5 bosons with Coulomb and harmonic forces in 3D

In the 3D continuum (ħ = 1), 5 bosons have H = Σ pᵢ²/2 + Σ (−1/rᵢⱼ + 2rᵢⱼ²), with 10 pairs. Bound the lowest energy E at zero total momentum.

Final and intermediate bounds are rounded outwards (lower ones down, upper ones up), with their coefficients rounded in the safe direction. Gaps come from the printed numbers.

1. Hall and Post's identity. At zero total momentum Σ pᵢ² = Σ (pᵢ − pⱼ)²/5, so H is 2/5 of a sum over pairs of h = −∇² − 5/(2r) + 5r².

2. A Coulomb envelope. Positive powers of r are convex in 1/r, so they lie above their tangents, and −∇² − g/r ≥ −g²/(2ℓ + 2)² at angular momentum ℓ.
Touching at r = 0.5, h ≥ −∇² + 3.75 − 3.75/r ≥ 3.75 − 3.75²/4 ≥ 0.234.
So E ≥ 4·0.234 ≥ 0.93.

3. Local energies. If φu > 0 and Q = r(h − ε)(φu)/φ ≥ 0, then h ≥ ε at that angular momentum, by Barta's inequality. The polynomial u is the series solution of Q = 0, cut off and rounded down.
ε = 1.5, φ = exp(−2r − 0.55r²): Q = −ru″ − (2 − 4r − 2.2r²)u′ + (1.5 − 2.2r − 4.4r² + 3.79r³)u.
Then u = 1 + 0.75r gives Q ≥ 1.92r − 4.4r² + 0.49r³ + 2.84r⁴ ≥ r(r − 0.664)²(4.261 + 2.84r), term by term.
ε = 1.78, φ = exp(−1.9r − 0.89r²): Q = −ru″ − (2 − 3.8r − 3.56r²)u′ + (1.3 − 0.05r − 6.764r² + 1.8316r³)u.
Then u = 1 + 0.65r + 0.5441r² gives Q ≥ 0.0004r + 0.35999r² + 1.2817r³ − 2.4898r⁴ + 0.99657r⁵ ≥ r²(r − 1.348)²(0.19695 + 0.99657r), term by term.
ε = 1.85, φ = exp(−1.9r − 0.89r²): Q = −ru″ − (2 − 3.8r − 3.56r²)u′ + (1.3 − 0.12r − 6.764r² + 1.8316r³)u.
Then u = 1 + 0.65r + 0.5325r² + 0.01760r³ gives Q ≥ 0.00005r² + 1.3860r³ − 2.2255r⁴ + 0.85628r⁵ + 0.032236r⁶ ≥ r³(r − 1.217)²(0.93474 + 0.032236r), term by term.
ε = 1.897, φ = exp(−2.4r − 0.89r²): Q = −ru″ − (2 − 4.8r − 3.56r²)u′ + (2.3 − 2.317r − 8.544r² + 1.8316r³)u.
Then u = 1 + 1.15r + 0.974r² + 0.373r³ + 0.145r⁴ gives Q ≥ 0.004r + 0.00005r² + 0.01322r³ + 0.02138r⁴ + 0.3259r⁵ − 0.5557r⁶ + 0.2655r⁷ ≥ 0, as 0.5557² ≤ 4·0.3259·0.2655.
The first polynomial gives E ≥ 4·1.5 = 6, and the last E ≥ 4·1.897 ≥ 7.58.

4. A trial state. With all 5 in exp(−r²/2), the relative motion has the oscillator energy 6, half of it kinetic, and Σ⟨1/rᵢⱼ⟩ = 10·√(2/π) ≥ 7.9788 and Σ⟨rᵢⱼ²⟩ = 10·3 = 30.

5. The upper bound. Stretching that state by t gives ⟨H⟩ ≤ 3/t² − 7.9788/t + 60t². At t = 0.39, E ≤ 8.40.

Result: 7.58 ≤ E ≤ 8.40. Relative to the trial state's kinetic energy, 3/0.39² ≈ 19.7, the gaps are 37.9% (Coulomb envelope), 12.2% (first polynomial) and 4.2% (last polynomial). The pair's numerical solution, which guided each ε, would give 7.64 (uncertified).

Second case. 5 bosons have H = Σ pᵢ²/2 + Σ (−1/rᵢⱼ + 8rᵢⱼ²), with 10 pairs.

1. Hall and Post's identity. At zero total momentum Σ pᵢ² = Σ (pᵢ − pⱼ)²/5, so H is 2/5 of a sum over pairs of h = −∇² − 5/(2r) + 20r².

2. A Coulomb envelope.
Touching at r = 0.4, h ≥ −∇² + 9.6 − 5.06/r ≥ 9.6 − 5.06²/4 ≥ 3.199.
So E ≥ 4·3.199 ≥ 12.79.

3. Local energies.
ε = 6.4, φ = exp(−1.3r − 1.7r²): Q = −ru″ − (2 − 2.6r − 6.8r²)u′ + (0.1 + 2.11r − 8.84r² + 8.44r³)u.
Then u = 1 + 0.05r gives Q ≥ 2.24r − 8.40r² + 7.99r³ + 0.422r⁴ ≥ 0, as 8.40² ≤ 4·2.24·7.99.
ε = 6.80, φ = exp(−2.4r − 1.7r²): Q = −ru″ − (2 − 4.8r − 6.8r²)u′ + (2.3 − 2.36r − 16.32r² + 8.44r³)u.
Then u = 1 + 1.15r + 0.967r² gives Q ≥ 0.003r + 0.2933r² + 0.5410r³ − 6.076r⁴ + 8.161r⁵ ≥ r²(r − 0.45)²(1.26 + 8.161r), term by term.
ε = 6.85, φ = exp(−2.8r − 1.7r²): Q = −ru″ − (2 − 5.6r − 6.8r²)u′ + (3.1 − 4.49r − 19.04r² + 8.44r³)u.
Then u = 1 + 1.55r + 1.499r² + 0.4980r³ gives Q ≥ 0.001r + 0.0002r² + 2.4940r³ − 7.5358r⁴ + 3.1696r⁵ + 4.2031r⁶ ≥ r³(r − 0.562)²(7.893 + 4.2031r), term by term.
The first polynomial gives E ≥ 4·6.4 = 25.6, and the last E ≥ 4·6.85 = 27.4.

4. A trial state. As in the last case.

5. The upper bound. Stretching that state by t gives ⟨H⟩ ≤ 3/t² − 7.9788/t + 240t². At t = 0.295, E ≤ 28.32.

Result: 27.4 ≤ E ≤ 28.32. Relative to the trial state's kinetic energy, 3/0.295² ≈ 34.5, the gaps are 45.0% (Coulomb envelope), 7.9% (first polynomial) and 2.7% (last polynomial). The pair's numerical solution would give 27.60 (uncertified).